Blume–Capel model on the lattice of coupled ladders, with J₁, J₁′, J₂, J₃, h and D

The infinite lattice of coupled ladders has sites (0,0), (3,0), repeated with periods (0,3) and (7,0), with metric R² = x² + y². Each site has a spin S = 0 or ±1, and H = Σ J SᵢSⱼ + Σ D Sᵢ² − Σ h Sᵢ, counting each pair once, with couplings labelled by symmetry class.

class | R² | example | pairs per site
1 | 9 | (0,0) to (0,3) | 1
1′ | 9 | (0,0) to (3,0) | 1/2
2 | 16 | (−4,0) to (0,0) | 1/2
3 | 18 | (0,0) to (3,3) | 1

Bound the ground-state energy per site, E₀, for (J₁, J₁′, J₂, J₃, h, D) = (6, 2, 3, 4, 24, 4), (3, 2, −2, 2, 6, 3) and (5, 5, −1, 2, 15, 1).

With spatial averages M = ⟨S⟩, Q = ⟨S²⟩ and C = ⟨SᵢSⱼ⟩, the energy per site is E = J₁C₁ + (1/2)J₁′C₁′ + (1/2)J₂C₂ + J₃C₃ − hM + DQ. An inequality that holds in every state of a small cluster can be averaged over all the cluster's symmetry images. That makes it a linear constraint on these moments in any configuration, periodic or not. Below, a, b, c, … are the values on a cluster's sites, in order, and brackets give the classes of their pairs. Each step adds a constraint that the last optimum violates, and minimizes E again. The steps were picked from a wider search, with the final certificate known.

For (6, 2, 3, 4, 24, 4), E = −24M + 4Q + 6C₁ + C₁′ + (3/2)C₂ + 4C₃. Term by term, E ≥ −73/2 at the moments (M, Q, C₁, C₁′, C₂, C₃) = (1, 0, −1, −1, −1, −1).
On the site a (0,0), the integer N = a has ⟨N⟩ = M and ⟨N²⟩ = Q, so N(N−1) ≥ 0 gives L₁ = −M + Q ≥ 0. It was −1 at the last optimum; now linear programming gives E ≥ −65/2 at (1, 1, −1, −1, −1, −1).
On (0,0), (3,3) [in class 3], (a+b−1)(a+b−2) ≥ 0 gives L₂ = 1 − 3M + Q + C₃ ≥ 0. It was −2; now E ≥ −49/2 at (1, 1, −1, −1, −1, 1).
On (0,0), (0,3) [in class 1], (a+b)(a+b−1) ≥ 0 gives L₃ = −M + Q + C₁ ≥ 0. It was −1; now E ≥ −37/2 at (1, 1, 0, −1, −1, 1).
On (−4,0), (0,0) [in class 2], (a+b−1)(a+b−2) ≥ 0 gives L₄ = 1 − 3M + Q + C₂ ≥ 0. It was −2; now E ≥ −31/2 at (1, 1, 0, −1, 1, 1).
On (0,0), (3,0) [in class 1′], (a+b−1)(a+b−2) ≥ 0 gives L₅ = 1 − 3M + Q + C₁′ ≥ 0. It was −2; now E ≥ −29/2 at (1/3, 1, −2/3, −1, −1, −1).
On the sites of L₂, (a+b)(a+b−1) ≥ 0 gives L₆ = −M + Q + C₃ ≥ 0. It was −1/3; now E ≥ −57/4 at (1/2, 1, −1/2, −1/2, −1/2, −1/2).
On the sites of L₃, −a − b + ab ≥ −1 in all 3² states, so L₇ = 1 − 2M + C₁ ≥ 0. It was −1/2; now E ≥ −45/4 at (1/2, 1, 0, −1/2, −1/2, −1/2).
On the sites of L₂, −a − b + ab ≥ −1 in all 3² states, so L₈ = 1 − 2M + C₃ ≥ 0. It was −1/2; now E ≥ −21/2 at (1/4, 3/4, −1/2, −1, −1, −1/2).
On the right triangle a (0,0), b (3,0), c (0,3) [ac in class 1; ab in 1′; bc in 3], (a+b+c−1)(a+b+c−2) ≥ 0 gives L₉ = 2 − 9M + 3Q + 2C₁ + 2C₁′ + 2C₃ ≥ 0. It was −2; now E ≥ −19/2 at (1/2, 1/2, 0, 1/2, 0, 0).
The certificate is E + 19/2 = L₃ + (3/2)L₄ + 4L₇ + 3L₈ + (1/2)L₉, in which no term is negative. From above, a search of periodic cells suggests S = +1 where x + 7y ≡ 0, 3 mod 14; otherwise S = 0 (4-site cell). Per cell SᵢSⱼ sums to 0 over 4, 1 over 2, 0 over 2 and 0 over 4 pairs, which matches the optimum, so E₀ = −19/2.
Relative to the ordering energy (a uniformly random configuration’s energy minus this one’s), 8/3 + 19/2 = 73/6, the gap went 222%, 189%, 123%, 74%, 49%, 41%, 39%, 14%, 8.2%, 0, and dropping one constraint reopens it to 14% (L₄), 33% (L₇), 8.2% (L₈) or 8.2% (L₉). Dropping just L₃ costs nothing. For general couplings the multipliers are (h + D − 2J₁ − J₁′ − 2J₂ − 2J₃)/2 on L₁, (4J₁ − J₁′ + 2J₂ + 4J₃ − 2h + 2D)/4 on L₃, J₂/2 on L₄, (2h − J₁′ − 2J₂ − 4J₃ − 2D)/4 on L₇, (2J₃ − J₁′)/2 on L₈ and J₁′/4 on L₉. Varying h alone, the proof holds for 24 ≤ h ≤ 26.

For (3, 2, −2, 2, 6, 3), E = −6M + 3Q + 3C₁ + C₁′ − C₂ + 2C₃. With L₁ to L₉, E ≥ −7/2 at (0, 1, −1, −1/2, 1, −1).
On the sites of L₉, −a − b − 2c + 2c² + ab + 2ac + 2bc ≥ −1 in all 3³ states, so L₁₀ = 1 − 4M + 2Q + 2C₁ + C₁′ + 2C₃ ≥ 0. It was −3/2; now E ≥ −19/8 at (3/8, 5/8, −1/4, 1/4, 1, −1/4).
On the sites of L₄, (b−a)(b−a−1) ≥ 0 gives L₁₁ = Q − C₂ ≥ 0. It was −3/8; now E ≥ −2 at (3/8, 5/8, −1/4, 1/4, 5/8, −1/4).
The certificate is E + 2 = L₇ + L₁₀ + L₁₁. Take S = −1 where y ≡ 0 mod 2; otherwise S = +1 (4-site cell). Per cell SᵢSⱼ sums to −4 over 4, 2 over 2, 2 over 2 and −4 over 4 pairs, and the moments are (0, 1, −1, 1, 1, −1), so E₀ = −2.
Relative to the ordering energy, 2 + 2 = 4, the gap went 38%, 9.4%, 0, and dropping one constraint reopens it to 11% (L₇), 38% (L₁₀) or 9.4% (L₁₁). The simpler choice of S = +1 everywhere has moments (1, 1, 1, 1, 1, 1), so the certificate's nonzero term is L₁₀ = 4, and it lies 4 above the lower bound.

For (5, 5, −1, 2, 15, 1), E = −15M + Q + 5C₁ + (5/2)C₁′ − (1/2)C₂ + 2C₃. With L₁ to L₁₁, E ≥ −8 at (1/3, 1, −1/3, −1, 1, 1/3).
On the sites of L₅, (a+b)(a+b−1) ≥ 0 gives L₁₂ = −M + Q + C₁′ ≥ 0. It was −1/3; now E ≥ −63/8 at (1/4, 1, −1/2, −3/4, 1, −1/8).
On the square a (0,0), b (3,0), c (0,3), d (3,3) [ac, bd in 1; ab, cd in 1′; ad, bc in 3], N = a+b+c+d has ⟨N⟩ = 4M and ⟨N²⟩ = 4Q + 4C₁ + 4C₁′ + 4C₃, so (N−1)(N−2) ≥ 0 gives L₁₃ = 1 − 6M + 2Q + 2C₁ + 2C₁′ + 2C₃ ≥ 0. It was −5/4; now E ≥ −119/16 at (5/8, 1, 1/4, −1/8, 1, 1/4).
On the sites of L₅, −a − b + ab ≥ −1 in all 3² states, so L₁₄ = 1 − 2M + C₁′ ≥ 0. It was −3/8; now E ≥ −7 at (1/2, 1, 0, 0, 1, 0).
The certificate is E + 7 = (11/3)L₇ + (2/3)L₈ + (2/3)L₁₃ + (7/6)L₁₄ + (1/3)(1 − Q) + (1/2)(1 − C₂). Take S = −1 where 2x + y ≡ 0 mod 4; otherwise S = +1 (8-site cell). Per cell SᵢSⱼ sums to 0 over 8, 0 over 4, 4 over 4 and 0 over 8 pairs, which matches the optimum, so E₀ = −7.
Relative to the ordering energy, 2/3 + 7 = 23/3, the gap went 13%, 11%, 5.7%, 0, and dropping one constraint reopens it to 39% (L₇), 3.3% (L₈), 8.7% (L₁₃) or 5.7% (L₁₄). As C₃ = −(2/3)L₇ + (1/3)L₈ + (1/3)L₁₃ − (2/3)L₁₄ + (2/3)(1 − Q), any configuration within ε of E₀ has −(4/7)ε ≤ C₃ ≤ 2ε.

The searches whose results were kept took 0.2 s.